A ground-state mean from energy bounds: the transverse-field Ising model on two triangles that share a side

Each site has a spin ½ with Pauli matrices X, Y, Z, and a string is a product of these. Enclose ⟨O⟩ in any ground state, for
  (a) H = −2Z₁Z₂ − 2Z₁Z₃ − 2Z₂Z₃ − 2Z₂Z₄ − 2Z₃Z₄ − X₁ − 2X₂ − 2X₃ − X₄
    O = X₁ + X₂ + X₃ + X₄
  (b) H = Z₁Z₂ + Z₁Z₃ − 2Z₂Z₃ + Z₂Z₄ + Z₃Z₄ − 2X₁ − X₂ − X₃ − 2X₄
    O = X₁ + X₂ + X₃ + X₄

Bounds are rounded outwards (lower ones down, upper ones up). Percentages come from the rounded numbers as printed.

(a) For an upper bound, take these blocks side by side (unnormalized, with Z = 1 on ↑):
  7|↑⟩ + |↓⟩ on site 1, with ⟨X₁⟩ = 7/25, ⟨Z₁⟩ = 24/25
  6|↑⟩ + |↓⟩ on site 2, with ⟨X₂⟩ = 12/37, ⟨Z₂⟩ = 35/37
  6|↑⟩ + |↓⟩ on site 3, with ⟨X₃⟩ = 12/37, ⟨Z₃⟩ = 35/37
  7|↑⟩ + |↓⟩ on site 4, with ⟨X₄⟩ = 7/25, ⟨Z₄⟩ = 24/25
A term's mean is the product of its parts' means in the blocks. This gives ⟨H⟩ = −2·(24/25)·(35/37) − 2·(24/25)·(35/37) − 2·(35/37)·(35/37) − 2·(35/37)·(24/25) − 2·(35/37)·(24/25) − 7/25 − 2·(12/37) − 2·(12/37) − 7/25 ≤ −10.9117.

If K = H + λO has ⟨K⟩ ≥ L in every state, then in a ground state λ⟨O⟩ is at least L minus the trial energy.

For λ = 1, K = −2Z₁Z₂ − 2Z₁Z₃ − 2Z₂Z₃ − 2Z₂Z₄ − 2Z₃Z₄ − X₂ − X₃. On any set of mutually anticommuting strings P, Σ⟨P⟩² ≤ 1, because the operator Σ⟨P⟩P has the mean Σ⟨P⟩² and squares to that same number. These inequalities can be added with weights. The weighted sets
  2 × {Z₁Z₂, X₂}
  2 × {Z₁Z₃, X₃}
  1 × {Z₂Z₃, X₂}
  1 × {Z₂Z₃, X₃}
  2 × {Z₂Z₄, X₂}
  2 × {Z₃Z₄, X₃}
add up to 2⟨Z₁Z₂⟩² + 2⟨Z₁Z₃⟩² + 2⟨Z₂Z₃⟩² + 2⟨Z₂Z₄⟩² + 2⟨Z₃Z₄⟩² + 5⟨X₂⟩² + 5⟨X₃⟩² ≤ 10. By Cauchy–Schwarz, with each squared coupling divided by its coefficient in that sum,
  ⟨K⟩² ≤ 10·(4/2 + 4/2 + 4/2 + 4/2 + 4/2 + 1/5 + 1/5) = 104,
so ⟨O⟩ ≥ (−√104 + 10.9117) ≥ 0.713.

For λ = −3/2, K = −2Z₁Z₂ − 2Z₁Z₃ − 2Z₂Z₃ − 2Z₂Z₄ − 2Z₃Z₄ − (5/2)X₁ − (7/2)X₂ − (7/2)X₃ − (5/2)X₄. The weighted sets
  2 × {Z₁Z₂, X₁}
  2 × {Z₁Z₃, X₃}
  2 × {Z₂Z₃, X₂}
  1 × {Z₂Z₄, X₂}
  1 × {Z₂Z₄, X₄}
  1 × {Z₃Z₄, X₃}
  1 × {Z₃Z₄, X₄}
add up to 2⟨Z₁Z₂⟩² + 2⟨Z₁Z₃⟩² + 2⟨Z₂Z₃⟩² + 2⟨Z₂Z₄⟩² + 2⟨Z₃Z₄⟩² + 2⟨X₁⟩² + 3⟨X₂⟩² + 3⟨X₃⟩² + 2⟨X₄⟩² ≤ 10. By Cauchy–Schwarz,
  ⟨K⟩² ≤ 10·(4/2 + 4/2 + 4/2 + 4/2 + 4/2 + (25/4)/2 + (49/4)/3 + (49/4)/3 + (25/4)/2) = 1465/6,
so ⟨O⟩ ≤ (√(1465/6) − 10.9117)/(3/2) ≤ 3.143.

Hence 0.713 ≤ ⟨O⟩ ≤ 3.143, which is 30% of [−4, 4]. Numerically (uncertified) ⟨O⟩ ≈ 1.395.

(b) For an upper bound, start from the state with X₁ = X₂ = X₃ = X₄ = 1. With c = cos θ and s = sin θ, U = exp(iθG/2) has U†PU = cP + i·sPG if P anticommutes with G. Apply U in turn for
  G = Z₂Y₃, c₁ = 21/29, s₁ = 20/29
  G = Z₃Y₄, c₂ = 15/17, s₂ = −8/17
  G = Y₁Z₃, c₃ = 4/5, s₃ = −3/5
  G = Z₁Y₂, c₄ = 24/25, s₄ = −7/25
Only products of the fixed strings have nonzero means in the starting state, so ⟨Z₁Z₂⟩ = s₁s₃c₄ + c₁s₄ = −3/5, ⟨Z₁Z₃⟩ = s₃ = −3/5, ⟨Z₂Z₃⟩ = s₁c₄ + c₁s₃s₄ = 2841/3625, ⟨Z₂Z₄⟩ = s₁s₂c₄ + c₁s₂s₃s₄ = −22728/61625, ⟨Z₃Z₄⟩ = s₂ = −8/17, ⟨X₁⟩ = c₃c₄ = 96/125, ⟨X₂⟩ = c₁c₄ − s₁s₃s₄ = 84/145, ⟨X₃⟩ = c₁c₂c₃ = 252/493, ⟨X₄⟩ = c₂ = 15/17. This gives ⟨H⟩ = −3/5 − 3/5 − 2·(2841/3625) − 22728/61625 − 8/17 − 2·(96/125) − 84/145 − 252/493 − 2·(15/17) ≤ −7.9980.

For λ = 1, K = Z₁Z₂ + Z₁Z₃ − 2Z₂Z₃ + Z₂Z₄ + Z₃Z₄ − X₁ − X₄. The weighted sets
  1 × {Z₁Z₂, X₁}
  1 × {Z₁Z₃, X₁}
  2 × {Z₂Z₃}
  1 × {Z₂Z₄, X₄}
  1 × {Z₃Z₄, X₄}
add up to ⟨Z₁Z₂⟩² + ⟨Z₁Z₃⟩² + 2⟨Z₂Z₃⟩² + ⟨Z₂Z₄⟩² + ⟨Z₃Z₄⟩² + 2⟨X₁⟩² + 2⟨X₄⟩² ≤ 6. By Cauchy–Schwarz,
  ⟨K⟩² ≤ 6·(1 + 1 + 4/2 + 1 + 1 + 1/2 + 1/2) = 42,
so ⟨O⟩ ≥ (−√42 + 7.998) ≥ 1.517.

For λ = −3/2, K = Z₁Z₂ + Z₁Z₃ − 2Z₂Z₃ + Z₂Z₄ + Z₃Z₄ − (7/2)X₁ − (5/2)X₂ − (5/2)X₃ − (7/2)X₄. The weighted sets
  4 × {Z₁Z₂, X₁}
  3 × {Z₁Z₃, X₁}
  1 × {Z₁Z₃, X₃}
  5 × {Z₂Z₃, X₂}
  3 × {Z₂Z₃, X₃}
  4 × {Z₂Z₄, X₄}
  1 × {Z₃Z₄, X₃}
  3 × {Z₃Z₄, X₄}
add up to 4⟨Z₁Z₂⟩² + 4⟨Z₁Z₃⟩² + 8⟨Z₂Z₃⟩² + 4⟨Z₂Z₄⟩² + 4⟨Z₃Z₄⟩² + 7⟨X₁⟩² + 5⟨X₂⟩² + 5⟨X₃⟩² + 7⟨X₄⟩² ≤ 24. By Cauchy–Schwarz,
  ⟨K⟩² ≤ 24·(1/4 + 1/4 + 4/8 + 1/4 + 1/4 + (49/4)/7 + (25/4)/5 + (25/4)/5 + (49/4)/7) = 180,
so ⟨O⟩ ≤ (√180 − 7.998)/(3/2) ≤ 3.613.

Hence 1.517 ≤ ⟨O⟩ ≤ 3.613, which is 26% of [−4, 4]. Numerically ⟨O⟩ ≈ 2.467.